Bazley against Temple for masses 2, 1 and 10 and charges −3/4, −1 and 6

In the 3D continuum (ħ = 1), three particles with masses 2, 1 and 10 and charges −3/4, −1 and 6 have
H = p₁²/4 + p₂²/2 + p₃²/20 + 3/(4r₁₂) − 9/(2r₁₃) − 6/r₂₃.
E is the bottom of the spectrum at zero total momentum.

Final and intermediate bounds are rounded outwards (lower ones down, upper ones up), with the masses around a fixed centre rounded up. Gaps come from the printed bounds.

1. Bazley's projection. Since p₃² = (p₁ + p₂)² = p₁²/4 − p₂²/3 + (4/3)((3/4)p₁ + p₂)², the kinetic energy is at least that of masses 1.91 and 1.04 around a fixed centre. Without 3/(4r₁₂) the ground state is exp(−8.595r₁₃ − 6.24r₂₃), at −19.33875 − 18.72 = −38.05875, and the next level is 14.04 higher. That alone gives E ≥ −38.059. The bare ground state has ⟨r₁₂⟩ = 3/17.19 + 3/12.48 − (3·8.595² + 7·8.595·6.24 + 3·6.24²)/(2·14.835³) ≤ 0.3056, so by Cauchy–Schwarz 3/(4r₁₂) is at least (3/4)/0.3056 times its projector. That lifts this one state and leaves the next level where it is.
E ≥ −38.05875 + min((3/4)/0.3056, 14.04) ≥ −35.605. It also shows that H's second level is at least −24.019.

2. Unscreened exponents. For ψ = exp(−7.5r₁₃ − 5.45r₂₃),
Hψ/ψ = −33.211375 − 0.005/r₂₃ + 3/(4r₁₂) − 4.0875·cos θ, with θ the angle at 3.
1/r₁₃ has mean and standard deviation 7.5, and 1/r₂₃ has 5.45; cos θ has mean 0 and variance 1/3. These are independent. Particle 2's cloud has the potential 1/r − (5.45 + 1/r)e^(−10.9r), and ⟨1/r₁₂²⟩ = ∫k dk/((1 + k²/225)(1 + k²/118.81))².
⟨1/r₁₂⟩ = 7.5·5.45·(7.5² + 3·7.5·5.45 + 5.45²)/12.95³ ≈ 3.92569
⟨1/r₁₂²⟩ = 2·40.875²·85.9525/26.5475² − 8·40.875⁴·ln(7.5/5.45)/26.5475³ ≈ 26.4335, so Var(1/r₁₂) ≈ 11.022
⟨1/(r₁₂r₁₃)⟩ = 7.5²·5.45·18.4/12.95² ≈ 33.6355, so their covariance is about 4.1928
⟨1/(r₁₂r₂₃)⟩ = 5.45²·7.5·20.45/12.95² ≈ 27.1649, so their covariance is about 5.7699
⟨cos θ/r₁₂⟩ = 40.875²/12.95³ ≈ 0.76932
H's mean is −33.211375 − 0.005·5.45 + (3/4)·3.92569, between −30.295 and −30.294, so E ≤ −30.294. Its variance, about (0.005·5.45)² + 4.0875²/3 + (9/16)·11.022 − 0.0075·5.7699 − 6.13125·0.76932, is at most 7.010.
Temple's inequality, mean − variance/(second level − mean), gives E ≥ −30.295 − 7.010/(30.294 − 24.019) ≥ −31.413.

3. Screened exponents. For ψ = exp(−7.3r₁₃ − 5.1r₂₃),
Hψ/ψ = −30.2925 − 0.12/r₁₃ − 0.39/r₂₃ + 3/(4r₁₂) − 3.723·cos θ.
1/r₁₃ has mean and standard deviation 7.3, and 1/r₂₃ has 5.1.
⟨1/r₁₂⟩ = 7.3·5.1·(7.3² + 3·7.3·5.1 + 5.1²)/12.4³ ≈ 3.729397
⟨1/r₁₂²⟩ = 2·37.23²·79.3/27.28² − 8·37.23⁴·ln(7.3/5.1)/27.28³ ≈ 23.88670, so Var(1/r₁₂) ≈ 9.9783
⟨1/(r₁₂r₁₃)⟩ = 7.3²·5.1·17.5/12.4² ≈ 30.93218, so their covariance is about 3.7076
⟨1/(r₁₂r₂₃)⟩ = 5.1²·7.3·19.7/12.4² ≈ 24.32686, so their covariance is about 5.3069
⟨cos θ/r₁₂⟩ = 37.23²/12.4³ ≈ 0.72698
H's mean is −30.2925 − 0.12·7.3 − 0.39·5.1 + (3/4)·3.729397, between −30.361 and −30.360, so E ≤ −30.360. Its variance, about (0.12·7.3)² + (0.39·5.1)² + 3.723²/3 + (9/16)·9.9783 − 0.18·3.7076 − 0.585·5.3069 − 5.5845·0.72698, is at most 7.125.
Temple's inequality gives E ≥ −30.361 − 7.125/(30.360 − 24.019) ≥ −31.485.

4. Retuned exponents, aimed at Temple's bound. For ψ = exp(−7.4r₁₃ − 5.3r₂₃),
Hψ/ψ = −31.8775 − 0.06/r₁₃ − 0.17/r₂₃ + 3/(4r₁₂) − 3.922·cos θ.
1/r₁₃ has mean and standard deviation 7.4, and 1/r₂₃ has 5.3.
⟨1/r₁₂⟩ = 7.4·5.3·(7.4² + 3·7.4·5.3 + 5.3²)/12.7³ ≈ 3.839127
⟨1/r₁₂²⟩ = 2·39.22²·82.85/26.67² − 8·39.22⁴·ln(7.4/5.3)/26.67³ ≈ 25.29214, so Var(1/r₁₂) ≈ 10.553
⟨1/(r₁₂r₁₃)⟩ = 7.4²·5.3·18/12.7² ≈ 32.38951, so their covariance is about 3.9800
⟨1/(r₁₂r₂₃)⟩ = 5.3²·7.4·20.1/12.7² ≈ 25.90431, so their covariance is about 5.5569
⟨cos θ/r₁₂⟩ = 39.22²/12.7³ ≈ 0.75094
H's mean is −31.8775 − 0.06·7.4 − 0.17·5.3 + (3/4)·3.839127, between −30.344 and −30.343, so E ≤ −30.343. Its variance, about (0.06·7.4)² + (0.17·5.3)² + 3.922²/3 + (9/16)·10.553 − 0.09·3.9800 − 0.255·5.5569 − 5.883·0.75094, is at most 5.880.
Temple's inequality gives E ≥ −30.344 − 5.880/(30.343 − 24.019) ≥ −31.274.

Result: −31.274 ≤ E ≤ −30.360. Relative to the trial state's total binding, 30.360, the gaps are 25.4% (no repulsion), 17.3% (Bazley), 3.5% (Temple, unscreened exponents), 3.7% (Temple, screened exponents) and 3.0% (Temple, retuned exponents). A large basis gives −30.422 (uncertified), 0.852 above the lower bound and 0.062 below the upper. By Eckart's inequality, the ground state's weight in exp(−7.3r₁₃ − 5.1r₂₃) is at least (30.360 − 24.019)/(31.274 − 24.019) ≥ 0.87.

Second case. Three particles with masses 2, 1 and 10 and charges −1, −1 and 10 have
H = p₁²/4 + p₂²/2 + p₃²/20 + 1/r₁₂ − 10/r₁₃ − 10/r₂₃.

1. Bazley's projection. Since p₃² = (p₁ + p₂)² = 0.4p₁² − 2p₂²/3 + (5/3)(0.6p₁ + p₂)², the kinetic energy is at least that of masses 1.86 and 1.08 around a fixed centre. Without 1/r₁₂ the ground state is exp(−18.6r₁₃ − 10.8r₂₃), at −93 − 54 = −147, and the next level is 81/2 higher. That alone gives E ≥ −147. The bare ground state has ⟨r₁₂⟩ = 3/37.2 + 3/21.6 − (3·18.6² + 7·18.6·10.8 + 3·10.8²)/(2·29.4³) ≤ 0.1646, so by Cauchy–Schwarz 1/r₁₂ is at least 1/0.1646 times its projector.
E ≥ −147 + min(1/0.1646, 81/2) ≥ −140.925. It also shows that H's second level is at least −106.5.

2. Unscreened exponents. For ψ = exp(−16.7r₁₃ − 9.09r₂₃),
Hψ/ψ = −129.112455 + 0.02/r₁₃ − 0.001/r₂₃ + 1/r₁₂ − 15.1803·cos θ, with θ the angle at 3.
1/r₁₃ has mean and standard deviation 16.7, and 1/r₂₃ has 9.09; cos θ has mean 0 and variance 1/3. These are independent. Particle 2's cloud has the potential 1/r − (9.09 + 1/r)e^(−18.18r), and ⟨1/r₁₂²⟩ = ∫k dk/((1 + k²/1115.56)(1 + k²/330.5124))².
⟨1/r₁₂⟩ = 16.7·9.09·(16.7² + 3·16.7·9.09 + 9.09²)/25.79³ ≈ 7.22952
⟨1/r₁₂²⟩ = 2·151.803²·361.5181/196.2619² − 8·151.803⁴·ln(16.7/9.09)/196.2619³ ≈ 90.7609, so Var(1/r₁₂) ≈ 38.495
⟨1/(r₁₂r₁₃)⟩ = 16.7²·9.09·34.88/25.79² ≈ 132.945, so their covariance is about 12.212
⟨1/(r₁₂r₂₃)⟩ = 9.09²·16.7·42.49/25.79² ≈ 88.1512, so their covariance is about 22.435
⟨cos θ/r₁₂⟩ = 151.803²/25.79³ ≈ 1.3434
H's mean is −129.112455 + 0.02·16.7 − 0.001·9.09 + 7.22952, between −121.559 and −121.558, so E ≤ −121.558. Its variance, about (0.02·16.7)² + (0.001·9.09)² + 15.1803²/3 + 38.495 + 0.04·12.212 − 0.002·22.435 − 30.3606·1.3434, is at most 75.08.
Temple's inequality, mean − variance/(second level − mean), gives E ≥ −121.559 − 75.08/(121.558 − 106.5) ≥ −126.546.

3. Screened exponents. For ψ = exp(−16.5r₁₃ − 8.6r₂₃),
Hψ/ψ = −122.353 − 0.1/r₁₃ − 0.54/r₂₃ + 1/r₁₂ − 14.19·cos θ.
1/r₁₃ has mean and standard deviation 16.5, and 1/r₂₃ has 8.6.
⟨1/r₁₂⟩ = 16.5·8.6·(16.5² + 3·16.5·8.6 + 8.6²)/25.1³ ≈ 6.92672
⟨1/r₁₂²⟩ = 2·141.9²·346.21/198.29² − 8·141.9⁴·ln(16.5/8.6)/198.29³ ≈ 83.5154, so Var(1/r₁₂) ≈ 35.536
⟨1/(r₁₂r₁₃)⟩ = 16.5²·8.6·33.7/25.1² ≈ 125.242, so their covariance is about 10.951
⟨1/(r₁₂r₂₃)⟩ = 8.6²·16.5·41.6/25.1² ≈ 80.5799, so their covariance is about 21.010
⟨cos θ/r₁₂⟩ = 141.9²/25.1³ ≈ 1.2733
H's mean is −122.353 − 0.1·16.5 − 0.54·8.6 + 6.92672, between −121.721 and −121.720, so E ≤ −121.720. Its variance, about (0.1·16.5)² + (0.54·8.6)² + 14.19²/3 + 35.536 − 0.2·10.951 − 1.08·21.010 − 28.38·1.2733, is at most 65.93.
Temple's inequality gives E ≥ −121.721 − 65.93/(121.720 − 106.5) ≥ −126.053.

4. Retuned exponents, aimed at Temple's bound. For ψ = exp(−16.6r₁₃ − 8.8r₂₃),
Hψ/ψ = −125.26 − 0.04/r₁₃ − 0.32/r₂₃ + 1/r₁₂ − 14.608·cos θ.
1/r₁₃ has mean and standard deviation 16.6, and 1/r₂₃ has 8.8.
⟨1/r₁₂⟩ = 16.6·8.8·(16.6² + 3·16.6·8.8 + 8.8²)/25.4³ ≈ 7.053389
⟨1/r₁₂²⟩ = 2·146.08²·353/198.12² − 8·146.08⁴·ln(16.6/8.8)/198.12³ ≈ 86.51620, so Var(1/r₁₂) ≈ 36.766
⟨1/(r₁₂r₁₃)⟩ = 16.6²·8.8·34.2/25.4² ≈ 128.5457, so their covariance is about 11.459
⟨1/(r₁₂r₂₃)⟩ = 8.8²·16.6·42/25.4² ≈ 83.68648, so their covariance is about 21.617
⟨cos θ/r₁₂⟩ = 146.08²/25.4³ ≈ 1.3022
H's mean is −125.26 − 0.04·16.6 − 0.32·8.8 + 7.053389, between −121.687 and −121.686, so E ≤ −121.686. Its variance, about (0.04·16.6)² + (0.32·8.8)² + 14.608²/3 + 36.766 − 0.08·11.459 − 0.64·21.617 − 29.216·1.3022, is at most 63.48.
Temple's inequality gives E ≥ −121.687 − 63.48/(121.686 − 106.5) ≥ −125.868.

Result: −125.868 ≤ E ≤ −121.720. Relative to the trial state's total binding, 121.720, the gaps are 20.8% (no repulsion), 15.8% (Bazley), 4.0% (Temple, unscreened exponents), 3.6% (Temple, screened exponents) and 3.4% (Temple, retuned exponents). A large basis gives −121.952 (uncertified). By Eckart's inequality, the ground state's weight in exp(−16.5r₁₃ − 8.6r₂₃) is at least (121.720 − 106.5)/(125.868 − 106.5) ≥ 0.78.